Proving Temple's hypothesis for ¹Σ⁺, ³Σ⁺ and ³Π in two electrons on charges 3/2 and 5/4 at R = 1.5 bohr

Two electrons move in the continuum around fixed point charges: X(1) and X(2) are a distance R apart, where R = 1.5. In atomic units Ĥ = h₁ + h₂ + 1/r₁₂, with h = −∇²/2 − (3/2)/r_X(1) − (5/4)/r_X(2). Energies omit the Coulomb energy among the centres, (15/8)/1.5 = 1.25. The point group is C∞v, of whose rotations about the z axis only multiples of 45° are used to sort the states. In each of the sectors ¹Σ⁺ (totally symmetric), ³Σ⁺ and ³Π (transforming like x), the levels are E₀ ≤ E₁ ≤ …, with each multiplet counted once. How much repulsion must a bound on E₁ keep for Temple's inequality to bound E₀?

Bounds are rounded outwards (lower ones and ρ down, upper ones up). Gaps and widths come from the printed numbers, and the gaps are rounded up.

For a normalized ψ of K symmetrized correlated Gaussians, λ = ⟨Ĥ⟩ is an upper bound and r = (Ĥ − λ)ψ is the residual. If λ < ρ ≤ E₁, then (Ĥ − E₀)(Ĥ − ρ) ≥ 0, which gives Temple's E₀ ≥ λ − ‖r‖²/(ρ − λ). Even with half its kinetic energy, h is certified to stay above −3.2. So with T the electrons' kinetic energy and any s > 0, Ĥ + c ≥ (T + s)/2 for c = 6.4 + s/2. Dividing the product by Ĥ + c discounts the residual's short wavelengths, and gives the weighted bound E₀ ≥ λ − μ(ρ + c)/(ρ − λ) for a certified μ ≥ 2⟨r|(T + s)⁻¹|r⟩. Both norms are rounded up far enough to cover the rounding of λ.

The states of h below −0.186 are counted by the eigenvalues above 1 of its Birman–Schwinger kernel. Expanding that in 1300 Sturmians, with a bound on the rest, shows that eigenvalue number 31 is at most 0.938, so there are only 30: 10×σ + 6×π + 3×δ + φ. Gaussian orbitals |i⟩ approximate those, and 2×π + 3×σ more, marked °, allow for correlation. Bounds on their residuals prove h ≥ Σ eᵢ|i⟩⟨i| − 0.186(1 − P), where P projects on all 37. These are the main ones used below, with their radius about the centre of charge, their mean inverse distance from each kind of centre (which shows where they sit) and their e:

orbital | √⟨r²⟩ | ⟨1/r_X(1)⟩ | ⟨1/r_X(2)⟩ | e
1σ | 1.13 | 1.34 | 0.99 | −2.0783
2σ | 1.61 | 0.92 | 1.08 | −1.2600
1π | 2.36 | 0.53 | 0.51 | −0.8066
3σ | 3.26 | 0.45 | 0.40 | −0.6798
4σ | 4.3 | 0.34 | 0.37 | −0.4819
5σ | 3.8 | 0.35 | 0.35 | −0.4475
2π | 4.0 | 0.32 | 0.32 | −0.4290
3π | 5.4 | 0.26 | 0.25 | −0.3785
7σ | 8.2 | 0.18 | 0.19 | −0.2592
4π | 8.0 | 0.18 | 0.18 | −0.2397
5π | 6.8 | 0.18 | 0.18 | −0.2388
6π | 9.6 | 0.15 | 0.15 | −0.2187
12σ° | 3.3 | 1.14 | 0.93 | −0.0080
13σ° | 4.0 | 1.15 | 0.72 | 0.0740

Without repulsion a configuration has its bare energy, the sum of its e. A state with an electron outside P is only known to lie above −2.0783 − 0.186 = −2.2643, a ceiling on every bound from these orbitals. Bazley's projection restores part of the repulsion: by Cauchy–Schwarz, 1/r₁₂ is at least the operator that is (Q r₁₂ Q)⁻¹ on a set Q of configurations and 0 elsewhere, so that replacement lowers every level. A bound is set either by an eigenvalue of the matrix inside Q or by something left outside. Q starts from the lowest two configurations. Each later step adds the lowest one outside if that holds the bound down, and otherwise the one that gains most at that step. The first few give a certificate: with their bare energies D on a diagonal and a rounded matrix M ≥ Q r₁₂ Q, completing squares in D + M⁻¹ − x leaves as many negative ones as there are eigenvalues below x. That is done with the exact M⁻¹ and shown rounded, without terms under 0.0005, and rounding M and x can leave it a little below the table's row for the same configurations. The conclusions use each table's last row, and not these short certificates. Each table also shows how far below λ the two bounds on E₀ fall with that ρ, rounded up.

¹Σ⁺ has 13·14/2 (σ⊗σ) + 8·9/2 (π⊗π) + 3·4/2 (δ⊗δ) + 1·2/2 (φ⊗φ) = 134 configurations. With K = 256 (52 s), λ = −3.33938321, ‖r‖² = 0.0231, s = 2, c = 7.4 and μ = 8.79×10⁻⁷.

added to Q | its bare energy | ρ set by | ρ | ρ − λ | Temple gap | weighted gap
nothing |  | 1σ 2σ | −3.339 | 0.00038321 | 60.3 | 0.00931505
(1σ)² | −2.0783 − 2.0783 = −4.1566 | 1σ 2σ | −3.339 | 0.00038321 | 60.3 | 0.00931505
1σ 2σ | −2.0783 − 1.2600 = −3.3383 | 1σ 3σ | −2.759 | 0.58038321 | 0.0399 | 0.00000703
1σ 3σ | −2.0783 − 0.6798 = −2.7581 | Q's matrix | −2.661 | 0.67838321 | 0.0341 | 0.00000615
1σ 12σ° | −2.0783 − 0.0080 = −2.0863 | Q's matrix | −2.651 | 0.68838321 | 0.0336 | 0.00000607
1σ 4σ | −2.0783 − 0.4819 = −2.5602 | Q's matrix | −2.644 | 0.69538321 | 0.0333 | 0.00000602
1σ 7σ | −2.0783 − 0.2592 = −2.3375 | Q's matrix | −2.639 | 0.70038321 | 0.0330 | 0.00000598
all 134 |  | Q's matrix | −2.603 | 0.73638321 | 0.0314 | 0.00000573

Dropping the repulsion already gives ρ > λ. For the first three, with x = −2.662:

rows of M | rows of M⁻¹, to four decimals | diagonal of D + M⁻¹ − x
1.436  −0.121  −0.368 | 0.7222  0.0549  0.0828 | −0.7724
−0.121  1.495  0.065 | 0.0549  0.6737  −0.0075 | −0.0026
−0.368  0.065  3.165 | 0.0828  −0.0075  0.3257 | 0.2296

The quadratic form is about −0.772(v₁ − 0.071v₂ − 0.107v₃)² + 0.239(v₃ − 0.007v₂)² + 0.0012v₂². Outside Q nothing is below 1σ 4σ at −2.5602, so E₁ ≥ −2.662, against the table's −2.661.

³Σ⁺ has 13·12/2 (σ⊗σ) + 8·7/2 (π⊗π) + 3·2/2 (δ⊗δ) = 109 configurations. With K = 256 (49 s), λ = −2.8198802, ‖r‖² = 0.0259, s = 2, c = 7.4 and μ = 1.65×10⁻⁶.

added to Q | its bare energy | ρ set by | ρ | ρ − λ | Temple gap | weighted gap
nothing |  | 1σ 3σ | −2.759 | 0.0608802 | 0.426 | 0.0001258
1σ 2σ | −2.0783 − 1.2600 = −3.3383 | 1σ 3σ | −2.759 | 0.0608802 | 0.426 | 0.0001258
1σ 3σ | −2.0783 − 0.6798 = −2.7581 | 1σ 4σ | −2.561 | 0.2588802 | 0.101 | 0.0000309
1σ 4σ | −2.0783 − 0.4819 = −2.5602 | 1σ 5σ | −2.526 | 0.2938802 | 0.0882 | 0.0000274
1σ 5σ | −2.0783 − 0.4475 = −2.5258 | Q's matrix | −2.448 | 0.3718802 | 0.0697 | 0.0000220
1σ 13σ° | −2.0783 + 0.0740 = −2.0043 | Q's matrix | −2.445 | 0.3748802 | 0.0691 | 0.0000219
2σ 4σ | −1.2600 − 0.4819 = −1.7419 | Q's matrix | −2.443 | 0.3768802 | 0.0688 | 0.0000218
all 109 |  | Q's matrix | −2.434 | 0.3858802 | 0.0672 | 0.0000213

Dropping the repulsion already gives ρ > λ. For the first three, with x = −2.449:

rows of M | rows of M⁻¹, to four decimals | diagonal of D + M⁻¹ − x
2.13  −0.04  −0.36 | 0.4765  0.0046  0.0407 | −0.4128
−0.04  3.23  0.10 | 0.0046  0.3099  −0.0070 | 0.0008
−0.36  0.10  4.20 | 0.0407  −0.0070  0.2418 | 0.1306

The quadratic form is about −0.413(v₁ − 0.011v₂ − 0.099v₃)² + 0.135(v₃ − 0.048v₂)² + 0.0005v₂². Outside Q nothing is below 1σ 5σ at −2.5258, so E₁ ≥ −2.5258.

³Π has 13·8 (σ⊗π) + 8·3 (π⊗δ) + 3·1 (δ⊗φ) = 131 configurations. With K = 256 (73 s), λ = −2.463202, ‖r‖² = 0.0279, s = 2, c = 7.4 and μ = 4.85×10⁻⁶. This ψ also reaches ³Φ, which Bazley's bound puts above −2.2643.

added to Q | its bare energy | ρ set by | ρ | ρ − λ | Temple gap | weighted gap
nothing |  | 1σ 2π | −2.508 | −0.044798 | no bound | no bound
1σ 1π | −2.0783 − 0.8066 = −2.8849 | Q's matrix | −2.491 | −0.027798 | no bound | no bound
1σ 2π | −2.0783 − 0.4290 = −2.5073 | 1σ 3π | −2.457 | 0.006202 | 4.50 | 0.003866
1σ 3π | −2.0783 − 0.3785 = −2.4568 | 1σ 4π | −2.318 | 0.145202 | 0.193 | 0.000170
1σ 4π | −2.0783 − 0.2397 = −2.3180 | 1σ 5π | −2.318 | 0.145202 | 0.193 | 0.000170
1σ 5π | −2.0783 − 0.2388 = −2.3171 | 1σ 6π | −2.297 | 0.166202 | 0.168 | 0.000149
1σ 6π | −2.0783 − 0.2187 = −2.2970 | ceiling | −2.265 | 0.198202 | 0.141 | 0.000126

In this order it takes two configurations to lift ρ above λ. For the first three, with x = −2.251:

rows of M | rows of M⁻¹, to four decimals | diagonal of D + M⁻¹ − x
2.55  −0.07  −0.63 | 0.4044  0.0065  0.0488 | −0.2295
−0.07  3.88  0.06 | 0.0065  0.2579  −0.0022 | 0.0016
−0.63  0.06  5.21 | 0.0488  −0.0022  0.1979 | −0.0079

The quadratic form is about −0.230(v₁ − 0.029v₂ − 0.213v₃)² + 0.0025(v₃ − 0.321v₂)² + 0.0015v₂². Outside Q nothing is below 1σ 4π at −2.3180, so E₁ ≥ −2.318.

Below, E₀ is enclosed by λ and the smallest gap. Separate Ritz calculations bound E₁ from above. The width of E₀'s enclosure is given relative to the ionization energy (the ion's ground energy, from a separate trial function, less this level's upper bound: −2.078 + 3.339 = 1.261 for ¹Σ⁺, −2.078 + 2.819 = 0.741 for ³Σ⁺, −2.078 + 2.463 = 0.385 for ³Π).

sector | leading configurations of E₀ → E₁ (uncertified) | E₀ | width | E₁ | E₁ − E₀
¹Σ⁺ | (1σ)² (94%) → 1σ 2σ (79%) | [−3.33938894, −3.33938321] | 0.00045% | [−2.603, −2.559] | [0.736, 0.781]
³Σ⁺ | 1σ 2σ (97%) → 1σ 3σ (90%) | [−2.8199015, −2.8198802] | 0.0029% | [−2.434, −2.429] | [0.385, 0.391]
³Π | 1σ 1π (90%) → not identified | [−2.463328, −2.463202] | 0.033% | [−2.265, −2.251] | [0.198, 0.213]

The second Ritz value of ψ's Gaussians, −2.242 in ³Π, is above E₁ and would be a false ρ. The lowest triplet is ³Σ⁺, as the same methods give ³Π ≥ −2.463328 and at least −2.2643 in every other sector.